Checking a proposed bound for the XYZ model on a square

Each site has a spin ½ with Pauli matrices X, Y, Z, and a string is a product of these. A bound on the lowest eigenvalue E₀ is claimed by adding the numbered lines. Is the proof sound, and is the claim true?
  H = 2X₁X₂ + 2X₁X₄ + 2X₂X₃ + 2X₃X₄ + Y₁Y₂ + Y₁Y₄ + Y₂Y₃ + Y₃Y₄ + 2Z₁Z₂ + 2Z₁Z₄ + 2Z₂Z₃ + 2Z₃Z₄
    (1) 2X₁X₂ + Y₁Y₄ ≥ −√5, as these anticommute
    (2) 2Z₁Z₂ + 2X₂X₃ ≥ −2√2, as these anticommute
    (3) 2Z₂Z₃ ≥ −2
    (4) Y₂Y₃ ≥ −1
    (5) 2X₁X₄ + 2Z₃Z₄ ≥ −2√2, as these anticommute
    (6) 2X₃X₄ + 2Z₁Z₄ ≥ −2√2, as these anticommute
    (7) Y₃Y₄ ≥ −1
    Claim: E₀ ≥ −4 − 6√2 − √5

Proved bounds are rounded outwards (lower ones down, upper ones up). Percentages come from the rounded numbers as printed.

Line by line:
(1) (2X₁X₂ + Y₁Y₄)² = 5, so the minimum is −√5.
(2) (2Z₁Z₂ + 2X₂X₃)² = 8, so the minimum is −2√2.
(3) (2Z₂Z₃)² = 4, so the minimum is −2.
(4) (Y₂Y₃)² = 1, so the minimum is −1.
(5) (2X₁X₄ + 2Z₃Z₄)² = 8, so the minimum is −2√2.
(6) (2X₃X₄ + 2Z₁Z₄)² = 8, so the minimum is −2√2.
(7) (Y₃Y₄)² = 1, so the minimum is −1.
The left sides add up to H − (Y₁Y₂), not to H. With the missing term bounded by its size, the argument proves only E₀ ≥ −√5 − 2√2 − 2 − 1 − 2√2 − 2√2 − 1 − 1 = −5 − 6√2 − √5 ≥ −15.7214, against the claimed −4 − 6√2 − √5 ≈ −14.7213.

For an upper bound, start from the state with X₂X₃ = Z₂Z₃ = X₁X₄ = Z₁Z₄ = −1. With c = cos θ and s = sin θ, U = exp(iθG/2) has U†PU = cP + i·sPG if P anticommutes with G. Apply U in turn for
  G = X₂Y₃Z₄, c₁ = 4/5, s₁ = 3/5
  G = X₁Y₂Z₃, c₂ = 21/29, s₂ = −20/29
  G = X₁Y₃Z₄, c₃ = 40/41, s₃ = −9/41
Only products of the fixed strings have nonzero means in the starting state, so ⟨X₁X₂⟩ = ⟨X₃X₄⟩ = s₂ = −20/29, ⟨X₁X₄⟩ = ⟨X₂X₃⟩ = −c₁c₃ + s₁s₂s₃ = −20/29, ⟨Y₁Y₂⟩ = ⟨Y₃Y₄⟩ = s₁s₂c₃ + c₁s₃ = −84/145, ⟨Y₁Y₄⟩ = ⟨Y₂Y₃⟩ = −c₁c₂ = −84/145, ⟨Z₁Z₂⟩ = ⟨Z₃Z₄⟩ = −s₁c₃ − c₁s₂s₃ = −840/1189, ⟨Z₁Z₄⟩ = ⟨Z₂Z₃⟩ = −c₂c₃ = −840/1189. This gives ⟨H⟩ = 2·(−20/29) + 2·(−20/29) + 2·(−20/29) + 2·(−20/29) − 84/145 − 84/145 − 84/145 − 84/145 + 2·(−840/1189) + 2·(−840/1189) + 2·(−840/1189) + 2·(−840/1189) ≤ −13.4862. That does not contradict the claim.

On any set of mutually anticommuting strings P, Σ⟨P⟩² ≤ 1, because the operator Σ⟨P⟩P has the mean Σ⟨P⟩² and squares to that same number. These inequalities can be added with weights. The weighted sets
  2 × {X₂X₃, Z₁Z₂}
  1 × {X₁X₂, Z₂Z₃}
  1 × {Y₁Y₂, Z₂Z₃}
  1 × {X₁X₂, Y₂Y₃}
  2 × {X₃X₄, Z₁Z₄}
  1 × {X₁X₄, Z₃Z₄}
  1 × {Y₁Y₄, Z₃Z₄}
  1 × {X₁X₄, Y₃Y₄}
add up to 2⟨X₁X₂⟩² + 2⟨X₁X₄⟩² + 2⟨X₂X₃⟩² + 2⟨X₃X₄⟩² + ⟨Y₁Y₂⟩² + ⟨Y₁Y₄⟩² + ⟨Y₂Y₃⟩² + ⟨Y₃Y₄⟩² + 2⟨Z₁Z₂⟩² + 2⟨Z₁Z₄⟩² + 2⟨Z₂Z₃⟩² + 2⟨Z₃Z₄⟩² ≤ 10. By Cauchy–Schwarz, with each squared coupling divided by its coefficient in that sum,
  ⟨H⟩² ≤ 10·(4/2 + 4/2 + 4/2 + 4/2 + 1 + 1 + 1 + 1 + 4/2 + 4/2 + 4/2 + 4/2) = 200,
so E₀ ≥ −10√2 ≥ −14.1422. The claim is true, though its proof was not sound.

Hence −14.1422 ≤ E₀ ≤ −13.4862, a gap of 4.9% of the trial energy's depth below the spectrum's mean (at 0). Numerically (uncertified) E₀ ≈ −13.4891, so the lower bound has over 99% of the slack.